Delsarte–Yudin and Cohn–Woo three-point bounds for 16 particles on the sphere S³ with the Yukawa repulsion exp(−2r)/r

N = 16 classical particles lie on the unit sphere in ℝ⁴, and r is the chord between two. The energy E sums exp(−2r)/r over all 120 pairs, and E₀ is its minimum.

Bounds are rounded outwards (lower ones down, upper ones up). The percentages that pairs and triples leave or close come from the printed bounds.

Write exp(−2r)/r as f(t), with t = x·y = 1 − r²/2. The zonal polynomials of S³ are P₁ = t, P₂ = (4t² − 1)/3, P₃ = 2t³ − t, P₄ = (16t⁴ − 12t² + 1)/5, P₅ = (16t⁵ − 16t³ + 3t)/3, … By the addition theorem, each structure factor S_k = 1 + (1/8) Σ_pairs P_k(t) is a sum of squares. For h = Σ c_k P_k,
E = 128 c₀ − 8 h(1) + Σ_pairs (f − h) + 8 Σ_(k≥1) c_k S_k,
so E₀ ≥ 128 c₀ − 8 h(1) if h ≤ f and c₁, c₂, … ≥ 0.

Where should h touch f? The uniform moments are ⟨t^j⟩ = 0, 1/4, 0, 1/8, 0, … If S₁ to S_m vanished, a particle's 15 partners would have Σ t^j = 16⟨t^j⟩ − 1 = −1, 3, −1, 1, −1, … up to j = m. Rule m, the Gauss or Radau quadrature for these sums, puts w partners at each root t of a polynomial. As f's derivatives are nonnegative, its Hermite interpolant there is an h ≤ f. Each has c_k ≥ 0, and proves E₀ ≥ 8 Σ w f. The last column is the rule's own 1 + Σ w P_(m+1)(t), which no real configuration can make negative. All entries are calculated from the unrounded t and w.
m | polynomial | t (w) | f(t) | lower bound | S_(m+1)
1 | 15t + 1 | −1/15 (15) | 0.03688 | 4.42 | −3.9
2 | (t + 1)(7t − 1) | −1 (2.75), 1/7 (12.25) | 0.009158, 0.05568 | 5.658 | −3.4
3 | 11t² + 3t − 2 | −0.584 (6.33), 0.311 (8.67) | 0.01598, 0.08149 | 6.459 | −0.58
4 | (t + 1)(6t² + t − 1) | −1 (0.5), −1/2 (6.4), 1/3 (8.1) | 0.009158, 0.01807, 0.08601 | 6.5356 | 1.8
At m = 5, 2t³ + 6t² + t − 1 has a root outside (−1, 1). Rule 4 has S₆ = 3.3, S₇ = −0.74, S₈ = 0.55, S₉ = 0.92, S₁₀ = 1.6. Imposing S_k ≥ 0 up to k = 18 gives 6.5426.

For an explicit h of degree 4, round the nodes to −1, −0.5, −0.5, 0.3, 0.3 (doubled where h is tangent). Calculated unrounded and shown to 6 decimals, f's divided differences are
order 0: 0.009158, 0.018072, 0.018072, 0.079288, 0.079288
order 1: 0.017828, 0.026891, 0.07652, 0.190656
order 2: 0.018127, 0.062036, 0.142669
order 3: 0.033776, 0.100791
order 4: 0.051549
h = 0.009158 + 0.017828(t + 1) + 0.018127(t + 1)(t + 0.5) + 0.033776(t + 1)(t + 0.5)² + 0.051549(t + 1)(t + 0.5)²(t − 0.3)
= 0.040627 + 0.080795t + 0.119187t² + 0.12141t³ + 0.051549t⁴
= 0.076867 + 0.1415 P₁ + 0.118387 P₂ + 0.060705 P₃ + 0.016109 P₄.
Here f − h = (t + 1)(t + 0.5)²(t − 0.3)² f⁽⁵⁾(ξ)/120 ≥ 0, h(1) = 0.41357 and E₀ ≥ 6.530.

Could real particles follow rule 4? Call its shells A, B, C. The polynomials ℓ_a = Σ ℓ_ak P_k that are 1 on shell a and 0 on the others are 0.125 + 0.25 P₁ + 1.125 P₂, 0.2 − 1.6 P₁ − 1.8 P₂, 0.675 + 1.35 P₁ + 0.675 P₂. Sums of their products would be uniform averages, so a pair in shell c, at t, would carry 16 Σ ℓ_ak ℓ_bk P_k(t)/n_k − ℓ_a(1)δ_bc − ℓ_b(1)δ_ac triangles with the other sides a and b, where n_k = 1, 4, 9 counts harmonics. The table uses the unrounded t and ℓ, and takes each triangle on one of its sides.
ab on c | Gram determinant | count
AA on A | −4 | −0.75
AB on A | −2.25 | 1.6
AC on A | −0.444 | −1.35
BB on A | −1 | −3.84
BC on A | −0.028 | 8.64
CC on A | −0.444 | 0.81
BB on B | 0 | 1.92
BC on B | 0.556 | 3.78
CC on B | 0.417 | 3.645
CC on C | 0.741 | 4.17
The count is negative for AA on A, AC on A and BB on A. The count is positive, although a negative determinant forbids the triangle, for AB on A, BC on A and CC on A.

For three distinct particles x, y, z let u = x·y, v = x·z, p = y·z − uv and q = (1 − u²)(1 − v²). The zonal polynomials of the azimuths about x become Q₀ = 1, Q₁ = p, Q₂ = (3p² − q)/2, Q₃ = (5p³ − 3pq)/2, Q₄ = (35p⁴ − 30p²q + 3q²)/8, Q₅ = (63p⁵ − 70p³q + 15pq²)/8, … Averaged over triples, M_k[i, j] = 14⟨u^i v^j Q_k⟩ + ⟨u^(i+j) (1 − u²)^k⟩ is positive semidefinite, by the same addition theorem, and the Gram determinant requires q ≥ p². A semidefinite program adds this up to total degree D, and interval arithmetic verifies its bound.
D | moments | nearest shells t (w) with w > 0.06, uncertified | lower bound | seconds
8 | 40 | −1 (0.2), −0.74 (1.6), −0.43 (5.2), 0.19 (0.5), 0.35 (7.5) | 6.5546 | 0.2
10 | 66 | …, −0.77 (1.2), −0.5 (4.6), −0.15 (1.4), 0.34 (7.2), 0.46 (0.4) | 6.5712 | 0.4
12 | 101 | …, −0.71 (1.9), −0.5 (3.3), −0.24 (1.8), 0.13 (0.7), 0.36 (7.1) | 6.5739 | 0.98
14 | 146 | …, −0.63 (2.8), −0.39 (3.1), −0.14 (0.5), 0.23 (2.1), 0.37 (5.7) | 6.5766 | 11
16 | 203 | …, −0.48 (2.9), −0.31 (1.5), 0.08 (0.9), 0.31 (3.6), 0.39 (3.7) | 6.5790 | 36

The best of 1000 numerical descents has, numerically, 4 kinds of site (8 + 6 + 1 + 1). Its pairs lie at t = −1 (×1), −0.785 (×4), −0.634 (×24), −0.619 (×3), −0.437 (×6), −0.328 (×8), −0.190 (×12), 0.191 (×12), 0.328 (×8), 0.347 (×24), 0.405 (×12), 0.437 (×6), where f = 0.009158, 0.01210, 0.01488, 0.01521, 0.01988, 0.02356, 0.02965, 0.06171, 0.08494, 0.08907, 0.1035, 0.1127 (at the unrounded t). Its verified energy gives 6.5790 ≤ E₀ ≤ 6.6000. Pairs alone leave 0.87% of the upper bound. Triples close 20.9% of that at D = 8, 49.8% at D = 10, 54.5% at D = 12, 59.2% at D = 14 and 63.4% at D = 16, leaving 0.32%.

At D = 10 the gain over pairs (uncertified) falls to 90% without M₀, 12% without M₁, 41% without M₂ and 26% without M₃. It stays above 95% without any one of q ≥ p², M₄ and M₅. At D = 16, S₁ to S₈ are 0, 0.00085, 0, 0.050, 2.1, 2.2, 0.29, 0.47 in the relaxed optimum (where 0 means under 10⁻⁴) and 2.4×10⁻⁶, 3.8×10⁻⁶, 0.012, 0.063, 2.2, 1.9, 0.48, 0.68 in the trial. On the trial, the certificate's slack comes from penalized triangles (35%), M₃ (32%), M₀ (15%), M₂ (8%) and smaller terms (10%). No pair's slack can exceed the gap, so interval bounds on it show that a ground state has every r ≥ 0.5.